Two strictly correlated electrons in a Gaussian dot with an exponential core

In the continuous plane, two electrons have a density ρ that is the sum of a part ∝ exp(−2r), holding 1, and a part ∝ exp(−r²/9), holding 1. Pairs at distance d repel with w = 1/d. V is the least mean repulsion of any plan, a joint distribution of the two positions with density ρ.

Bounds on the repulsion are rounded outwards (lower ones down, upper ones up). Gaps come from the printed numbers.

The distance is at most r₁ + r₂, with equality on opposite sides of the centre. Its mean is therefore at most ∫rρ ≈ 1·1 + 1·2.659 = 3.659, and as w is falling and convex, V ≥ w(∫rρ) ≥ 0.273. Placing the second electron at −r₁ gives V ≤ ∫ρ/(4r) ≤ 0.648. Convexity also makes it best to match small radii with large ones, since swapping partners brings two distances closer together whenever one pair has both larger radii. With N(r) the mean number within r, the optimal plan has N(r₁) = t and N(r₂) = 2 − t, for t uniform in (0, 1). The two radii meet at r = 1.46.

To bound its energy, cut t into K equal slices. Since w is convex, a pair's mean repulsion in a slice is at least w at its mean distance (Jensen), and at most the chord of w there, drawn across all distances that the positions' ranges allow (w at the least, if they are unbounded). For K = 5, with the chords from unrounded radii:
t | inner radius | outer radius | mean distance | repulsion ≥ | ≤
0 to 0.2 | 0 to 0.389 | 3.83 to ∞ | 0.2432 + 4.785 | 0.1988 | 0.2611
0.2 to 0.4 | 0.389 to 0.628 | 2.95 to 3.83 | 0.50938 + 3.3534 | 0.2588 | 0.2644
0.4 to 0.6 | 0.628 to 0.870 | 2.33 to 2.95 | 0.74742 + 2.6253 | 0.2964 | 0.3014
0.6 to 0.8 | 0.870 to 1.14 | 1.85 to 2.33 | 1.0027 + 2.0818 | 0.3242 | 0.3291
0.8 to 1 | 1.14 to 1.46 | 1.46 to 1.85 | 1.296 + 1.649 | 0.3395 | 0.3445

Averaging over the slices, with the last upper bound standing for V in gap/V:
K | V ≥ | V ≤ | gap/V | time
1 | 0.273 | 0.685 | 145% | <0.01 s
2 | 0.280 | 0.370 | 32% | <0.01 s
5 | 0.28354 | 0.30010 | 5.8% | <0.01 s
20 | 0.28443 | 0.28617 | 0.61% | 0.03 s
100 | 0.284533 | 0.284703 | 0.060% | 0.1 s
500 | 0.2845429 | 0.2845637 | 0.0073% | 0.7 s

The dual certificate is the Kantorovich potential u, with u′(r) = w′(r + f), where f is the partner's radius, and u(∞) = 0. Then u(r₁) + u(r₂) − w(d) is greatest on the plan, where it equals 0.576, so V = ∫ρu − 0.576. Uncertified values:
r | N(r) | f | w(r + f) | u(r) | u(f)
0.072 | 0.010 | 6.44 | 0.154 | 0.575 | 0.155
0.17 | 0.049 | 5.21 | 0.186 | 0.572 | 0.190
0.32 | 0.147 | 4.17 | 0.223 | 0.566 | 0.233
0.51 | 0.300 | 3.34 | 0.260 | 0.555 | 0.282
0.69 | 0.453 | 2.77 | 0.289 | 0.541 | 0.324
0.87 | 0.600 | 2.33 | 0.312 | 0.525 | 0.364
1.1 | 0.771 | 1.91 | 0.332 | 0.501 | 0.408
1.3 | 0.904 | 1.64 | 0.340 | 0.478 | 0.439
1.6 | 1.076 | 1.33 | 0.341 | 0.443 | 0.474
2.1 | 1.309 | 0.988 | 0.324 | 0.387 | 0.513
2.9 | 1.587 | 0.643 | 0.282 | 0.314 | 0.545
4.1 | 1.843 | 0.334 | 0.226 | 0.237 | 0.565